The vertical singlet–triplet gap of thioxanthone, by partitioning

Thioxanthone, C₁₃H₈OS, has the SMILES O=c1c2ccccc2sc2ccccc12, whose order numbers its heavy atoms. It is held planar, with these (y, z) in Å and their images under y → −y: O1 (0, 2.50), C2 (0, 1.27), C3 (−1.28, 0.52), C4 (−2.47, 1.27), C5 (−3.71, 0.66), C6 (−3.79, −0.74), C7 (−2.63, −1.50), C8 (−1.36, −0.89), S9 (0, −1.94). Hydrogens lie on the outer bisectors, with C–H = 1.09 Å. Ĥ is the Coulomb Hamiltonian of 8 of its 16 valence π electrons (102 electrons in all are frozen) in 8 orbitals: π₅² π₆² π₇² π₈² of Hartree–Fock (RHF) in 6-31G, and the lowest 4 of the 7 virtual π combinations closest to the STO-3G space. Its rounded integrals define a finite-basis problem, not the continuum one. Energies are in mEh, with totals counted from E(RHF) = −969.079 Eh. The Fock levels are π₅ −364 (16% each on C13 and C5), π₆ −356 (16% on O1), π₇ −353 (17% each on C15 and C3), π₈ −298 (33% on S9), π₉ 124 (23% on C2), π₁₀ 187 (16% each on C10 and C8), π₁₁ 215 and π₁₂ 223 (13% each on C14 and C4). Percentages are uncertified weights of orbitals on atoms and, below, of vectors in excitations i → a of the RHF determinant (only the largest are listed). The active orbitals are then relaxed to minimize the mean energy of the two states below (CASSCF), and keep their names.

Bound G = E(triplet) − E(singlet) between the lowest states of each spin in these orbitals (labels in C₂v), from growing sets of perturbatively selected configurations. Bounds are rounded outwards. Widths are taken from the printed bounds; other table entries, intermediate steps and diagnostics use unrounded values.

As an exception, the bounds on G come from the printed bounds on the two energies. The Ritz bound U is rounded up.

Each set starts from the heaviest configuration in its spin's lowest state, as found by an untimed diagonalization. The kept configurations give a Ritz bound U, with residual r. Replacing Ĥ's block among the others by anything smaller gives a lower bound, as a small Schur complement. Two choices are a flat floor q, and a scaled diagonal U + κ(D − U), with D each configuration's mean energy. The best q and κ are found from that whole block, and proved by Cholesky factorizations. For small r, the scaled bound is usually about U − e₂/κ, where e₂ = Σr²/(D − U) is the second-order correction.

The singlet (900 ¹A₁ states) starts from RHF's occupations. Its largest second-order terms are 4.44 (π₅ π₇ → π₁₀ π₁₁), 2.81 (π₆ π₈ → π₉ π₁₂) and 2.74 (π₇ π₈ → π₉ π₁₀). With a residual norm of 195.14 and q = 156, the flat bound is 78.36 − √(77.64² + 195.14²) ≈ −131.7.
kept | ms | U | ‖r‖ | q | flat bound | e₂ | κ | scaled bound | state that limits κ
1 | 280 | 0.8 | 195 | 156 | −131.7 | 60.2 | 0.41 | −103.7 | 8.7% π₈ → π₉
5 | 280 | −6.2 | 181 | 157 | −123.9 | 50.8 | 0.43 | −96.2 | 11% π₈ → π₉
20 | 280 | −23.2 | 162 | 162 | −131.5 | 38.8 | 0.49 | −96.2 | 42% π₈ → π₉
67 | 260 | −56.1 | 70.8 | 173 | −83.7 | 4.37 | 0.54 | −65.3 | 33% π₈ → π₉
175 | 320 | −59.0 | 48.9 | 181 | −144.4 | 1.92 | 0.57 | −62.9 | 43% π₈ → π₉
405 | 600 | −60.94 | 19.5 | 604 | −61.60 | 0.277 | 0.66 | −61.41 | 3.5% π₆ π₈² → π₁₀ π₁₁ π₁₂
With 175 kept, the scaled bound is 1.7 under the uncertified −61.241, and the flat one 83. Plain U − e₂ is no bound: with 1 kept it gives −59.4, above that −61.241.

The triplet (1168 ³A₁ states) starts from π₈ → π₉. Left outside is a state that is 42% π₆ → π₉, too low for a useful κ. With a residual norm of 173.87 and q = 108, the flat bound is 145.10 − √(37.10² + 173.87²) ≈ −32.7.
kept | ms | U | ‖r‖ | q | flat bound | e₂ | κ | scaled bound | state that limits κ
1 | 270 | 182.3 | 174 | 108 | −32.7 | – | – | – | 42% π₆ → π₉
8 | 590 | 157.0 | 162 | 192 | 5.4 | 44.0 | 0.18 | 35.3 | 42% π₆ → π₁₂
27 | 740 | 147.6 | 154 | 202 | −3.3 | 38.5 | 0.25 | 41.0 | 44% π₇ → π₁₁
82 | 520 | 126.2 | 113 | 360 | 49.2 | 18.0 | 0.46 | 70.9 | 6.9% π₆² → π₉ π₁₂
219 | 550 | 108.4 | 77.7 | 413 | 77.5 | 6.86 | 0.55 | 90.4 | 11% π₇ π₈ → π₁₀ π₁₂
534 | 1200 | 100.8 | 39.0 | 563 | 96.9 | 1.27 | 0.65 | 98.6 | 3.9% π₆² π₈² → π₉ π₁₀ π₁₁ π₁₂
With 219 kept, the scaled bound is 9.0 under the uncertified 99.392, and the flat one 22. Plain U − e₂ is no bound: with 8 kept it gives 113.0, above that 99.392. Ignoring the signs outside the kept 219, as Gershgorin's discs do, would cut κ from 0.55 to −0.84.

Factorizations show that no other symmetry of either spin in this space falls below its bound. Row by row, with the better lower bound, G lies in [−33.5, 286.0], [41.5, 253.2], [64.2, 243.8], [127.0, 191.5], [149.4, 171.3] and [159.54, 162.21]. The last is [4.341, 4.414] eV, with a width of 1.7% of the uncertified |G| = 160.6 mEh. In this space the singlet is lower, as row 2 is the first to show.